11 particles with the Gaussian core exp(−2r²) in a periodic 2D cell

11 identical classical particles lie in a periodic cell of area 11, which is a rhombus with cos γ = 1/4. They and their images interact by v(r) = exp(−2r²). Enclose e₀, the least value of the energy per particle e.

Bounds, including those on the frustration, are rounded outwards (lower ones down, upper ones up). Gaps come from the printed bounds.

The edges are 3.371, 3.371, and the wave exp(2πik·x) with indices (n₁ n₂) has k² = q/21.301, where q = 2n₁² + 2n₂² − n₁n₂. Take Ewald's split v = s + w with w = v and s = 0, as this Gaussian is wide, and let a hat denote the Fourier transform. Then e = b + ½ Σ s(r) + ½ Σ m ŵ(k). The first sum is over a particle's partners and images, averaged over particles, and the second over k ≠ 0, with m = |Σ exp(2πik·x)|²/121. The constant is b = [ŵ(0) − w(0)]/2 = 0.2854. Both sums are nonnegative, so e₀ ≥ 0.2853.

A Bravais lattice fits if its reciprocal basis has integer indices with determinant ±11. The best found are:
basis | q | first three r (partners) | ½ Σ m ŵ | e, at most
(2 3) (3 −1) | 20, 23 | 0.969 (2), 1.039 (2), 1.336 (2) | 0.0232 | 0.3086
(1 3) (4 1) | 17, 30 | 0.893 (2), 1.187 (2), 1.226 (2) | 0.0331 | 0.3185
(2 −1) (3 4) | 12, 38 | 0.751 (2), 1.336 (2), 1.485 (2) | 0.09775 | 0.3832
(1 2) (5 −1) | 8, 57 | 0.613 (2), 1.226 (2), 1.636 (2) | 0.247 | 0.533
None of 304 numerical descents beats the first.

Following Delsarte and Yudin, move a function g(x) = Σ g_k cos(2πk·x)/11 from the first sum to the second. Both stay nonnegative if g lies below s summed over images and g_k ≥ −ŵ(k), and the bound rises by [g₀ − g(0)]/2. Linear programs find g, and Taylor bounds on boxes prove the inequality. Gaps are relative to the 0.0232 between b and the upper bound. Unused waves have g_k = 0, so their ½ Σ m ŵ is dropped, which is listed for the best trial on the same scale. The relaxed (dual) optimum can give an unused wave an impossible m ≤ −0.002, and the first with k² < 5.5 is named.
q up to | waves | lower bound | gap | dropped | violated | seconds
5 | 8 | no gain | – | 100% | m(2 2) = −0.033 | 0.06
12 | 22 | no gain | – | 100% | m(3 −3) = −0.043 | 0.05
23 | 40 | 0.2998 | 38% | 1.1% | m(4 2) = −0.13 | 0.3
47 | 72 | 0.3038 | 21% | 0.10% | m(4 −2) = −0.028 | 0.3
68 | 114 | 0.3046 | 17% | under 0.1% | m(6 0) = −0.11 | 0.6
107 | 174 | 0.3046 | 17% | under 0.1% | – | 1.1
So 0.3046 ≤ e₀ ≤ 0.3086.

Some waves of the best certificate, with m averaged over those related by symmetry (uncertified; 0 means zero within the solvers' tolerance):
indices | number | q | k | ŵ | ŵ + g_k | m, relaxed | m, trial
(1 0) | 4 | 2 | 0.306 | 0.988 | 0.851 | 0 | 0
(1 1) | 2 | 3 | 0.375 | 0.784 | 0.656 | 0 | 0
(1 −1) | 2 | 5 | 0.484 | 0.493 | 0.388 | 0 | 0
(2 0) | 4 | 8 | 0.613 | 0.246 | 0.172 | 0 | 0
(2 1) | 4 | 8 | 0.613 | 0.246 | 0.171 | 0 | 0
(2 −1) | 4 | 12 | 0.751 | 0.0975 | 0.0490 | 0 | 0
(2 2) | 2 | 12 | 0.751 | 0.0975 | 0.0467 | 0 | 0
(3 1) | 4 | 17 | 0.893 | 0.0306 | 0.00294 | 0 | 0
(3 0) | 4 | 18 | 0.919 | 0.0243 | 0 | 0.0054 | 0
(2 −2) | 2 | 20 | 0.969 | 0.0153 | 0 | 0.20 | 0
(3 2) | 4 | 20 | 0.969 | 0.0153 | 0 | 0.22 | 0.50
(3 −1) | 4 | 23 | 1.039 | 0.00762 | 0 | 0.41 | 0.50
(3 3) | 2 | 27 | 1.126 | 0.00302 | 0 | 0.55 | 0
(4 1) | 4 | 30 | 1.187 | 0.00151 | 0 | 0.25 | 0
(3 −2) | 4 | 32 | 1.226 | 0.000947 | 0 | 0.042 | 0
(4 0) | 4 | 32 | 1.226 | 0.000947 | 0 | 0.29 | 0
(4 2) | 4 | 32 | 1.226 | 0.000947 | 0.00069 | 0 | 0
(5 2) | 4 | 48 | 1.501 | 2.33×10⁻⁵ | 0.0012 | 0 | 0.50
Over all waves, and from unrounded values, the trial's ½ Σ (ŵ + g_k) m is 51% of the gap, with 32% from (5 2), and its pairs' s − g is the rest.

The infinite triangular crystal has e = 0.30119. This cell provably frustrates it, by between 0.0034 and 0.0075 per particle.